Sharing out the kinetic energy in H₇⁶⁺ as a piece of the body-centred cubic lattice

Nuclei 1–7, each of charge 1, are fixed at (0,1,1), (1,0,2), (1,2,0), (1,2,2), (2,1,1), (2,3,1) and (3,2,2), in units of 2/√3. An electron in ℝ³, at distances r₁, …, r₇ from them, has H = −½Δ − 1/r₁ − … − 1/r₇ in atomic units. How well do fragments of fewer than 7 nuclei bound its ground energy E from below?

Bounds are rounded outwards (lower ones down, upper ones up). Gaps, and the percentages of them closed, come from the printed bounds.

The point group Cs makes the sites within {1,6} and {2,7} equivalent. The distances are
site | to 1 | to 2 | to 3 | to 4 | to 5 | to 6 | to 7
1 | 0 | 2 | 2 | 2 | 2.31 | 3.27 | 3.83
2 | 2 | 0 | 3.27 | 2.31 | 2 | 3.83 | 3.27
3 | 2 | 3.27 | 0 | 2.31 | 2 | 2 | 3.27
4 | 2 | 2.31 | 2.31 | 0 | 2 | 2 | 2.31
5 | 2.31 | 2 | 2 | 2 | 0 | 2.31 | 2

If H is an average of Hamiltonians with charges on fewer sites, E is at least the average of their ground energies, since H's ground state is a trial state for each of these fragments. If each fragment's weight is shared among its images under Cs, it's enough to match the total charges 2 on {1,6}, 2 on {2,7}, 1 on {3}, 1 on {4} and 1 on {5}. Single atoms do best with charge 7 each and the weights 2/7, 2/7, 1/7, 1/7 and 1/7, which gives E ≥ −24.5. For more sites, a search with linear programs picks weights, and charges in steps of 0.5. Beyond pairs it skips some sets of sites, favouring the most spread out. Pairs are certified in spheroidal coordinates, larger fragments by Birman–Schwinger.

With nearest-neighbour pairs:
−½Δ − 3/r₁ − 4/r₂ (sites 2 apart) ≥ −9.51, weight 1/6
−½Δ − 3/r₁ − 4/r₃ (sites 2 apart) ≥ −9.51, weight 1/4
−½Δ − 3/r₁ − 4/r₄ (sites 2 apart) ≥ −9.51, weight 1/4
−½Δ − 4/r₂ − 3/r₅ (sites 2 apart) ≥ −9.51, weight 1/3
The charges add up: (1/6)(3) + (1/4)(3) + (1/4)(3) = 2 on {1,6}; (1/6)(4) + (1/3)(4) = 2 on {2,7}; (1/4)(4) = 1 on {3}; (1/4)(4) = 1 on {4}; (1/3)(3) = 1 on {5}. So E ≥ −(1/6)(9.51) − (1/4)(9.51) − (1/4)(9.51) − (1/3)(9.51) ≥ −9.51.

With all pairs:
−½Δ − 3.5/r₁ − 3.5/r₆ (sites 3.27 apart) ≥ −7.20, weight 1/7
−½Δ − 3.5/r₁ − 3.5/r₇ (sites 3.83 apart) ≥ −7.04, weight 2/7
−½Δ − 3.5/r₂ − 3.5/r₃ (sites 3.27 apart) ≥ −7.20, weight 2/7
−½Δ − 3.5/r₄ − 3.5/r₅ (sites 2 apart) ≥ −7.95, weight 2/7
The charges add up: (1/7)(7) + (2/7)(3.5) = 2 on {1,6}; (2/7)(3.5) + (2/7)(3.5) = 2 on {2,7}; (2/7)(3.5) = 1 on {3}; (2/7)(3.5) = 1 on {4}; (2/7)(3.5) = 1 on {5}. So E ≥ −(1/7)(7.20) − (2/7)(7.04) − (2/7)(7.20) − (2/7)(7.95) ≥ −7.37.

With triples:
−½Δ − 2.5/r₁ − 2.5/r₅ − 2.5/r₆ (sites 2.31, 3.27, 2.31 apart) ≥ −5.37, weight 2/5
−½Δ − 2.5/r₂ − 2.5/r₃ − 2.5/r₄ (sites 3.27, 2.31, 2.31 apart) ≥ −5.37, weight 4/15
−½Δ − 2/r₂ − 2/r₃ − 2/r₇ (sites 3.27, 3.27, 3.27 apart) ≥ −3.32, weight 1/6
−½Δ − 2/r₂ − 2/r₄ − 2/r₇ (sites 2.31, 3.27, 2.31 apart) ≥ −3.85, weight 1/6
The charges add up: (2/5)(5) = 2 on {1,6}; (4/15)(2.5) + (1/6)(4) + (1/6)(4) = 2 on {2,7}; (4/15)(2.5) + (1/6)(2) = 1 on {3}; (4/15)(2.5) + (1/6)(2) = 1 on {4}; (2/5)(2.5) = 1 on {5}. So E ≥ −(2/5)(5.37) − (4/15)(5.37) − (1/6)(3.32) − (1/6)(3.85) ≥ −4.78.

With quadruples:
−½Δ − 2/r₁ − 0.5/r₂ − 2/r₅ − 2/r₆ (sites 2, 2.31, 3.27, 2, 3.83, 2.31 apart) ≥ −4.11, weight 1/2
−½Δ − 1.5/r₂ − 2/r₃ − 2/r₄ − 1.5/r₇ (sites 3.27, 2.31, 3.27, 2.31, 3.27, 2.31 apart) ≥ −4.26, weight 1/4
−½Δ − 2/r₂ − 2/r₃ − 2/r₄ − 2/r₇ ≥ −4.71, weight 1/4
The charges add up: (1/2)(4) = 2 on {1,6}; (1/2)(0.5) + (1/4)(3) + (1/4)(4) = 2 on {2,7}; (1/4)(2) + (1/4)(2) = 1 on {3}; (1/4)(2) + (1/4)(2) = 1 on {4}; (1/2)(2) = 1 on {5}. So E ≥ −(1/2)(4.11) − (1/4)(4.26) − (1/4)(4.71) ≥ −4.30.

All 7 nuclei together, with 9 Sturmian shells each, give −3.668 ≤ E ≤ −3.657 in 1.4 s. Gaps are measured from −3.657.
fragments | site sets tried | lower | gap/(−E) | previous gap closed | added time
atoms | 5 | −24.5 | 570% | – | –
nearest-neighbour pairs | 6 | −9.51 | 160% | 72% | 0.5 s
all pairs | 13 | −7.37 | 102% | 37% | 0.2 s
triples | 11 | −4.78 | 31% | 70% | 10 s
quadruples | 9 | −4.30 | 18% | 43% | 26 s

By weight, the chosen pairs are 3.07 apart, against 2.49 over all 21 pairs. Searching again without one pair and its equivalents takes −7.37 to −7.43 for {4,5}, −7.42 for {1,7}, −7.40 for {2,3} and −7.38 for {1,6}. The pair bound lets each fragment choose its own state, with these uncertified moments:
state | ⟨−½Δ⟩ | ⟨1/r⟩ at 1,6 | ⟨1/r⟩ at 2,7 | ⟨1/r⟩ at 3 | ⟨1/r⟩ at 4 | ⟨1/r⟩ at 5
{1,6}, charges 3.5, 3.5 | 6.11 | 1.90 | – | – | – | –
{1,7}, charges 3.5, 3.5 | 6.12 | 1.88 | 1.88 | – | – | –
{2,3}, charges 3.5, 3.5 | 6.11 | – | 1.90 | 1.90 | – | –
{4,5}, charges 3.5, 3.5 | 5.82 | – | – | – | 1.97 | 1.97
all 7 | 0.66 | 0.565 | 0.485 | 0.611 | 0.787 | 0.827
On average they pay 6.03 of kinetic energy for 13.4 of attraction, where the real state pays 0.66 for 4.3.

The nuclei repel by at least 8.912, so the −7.37 from all pairs, unlike the atoms' bound, puts this geometry above −0.5, the energy of hydrogen and 6 distant bare nuclei.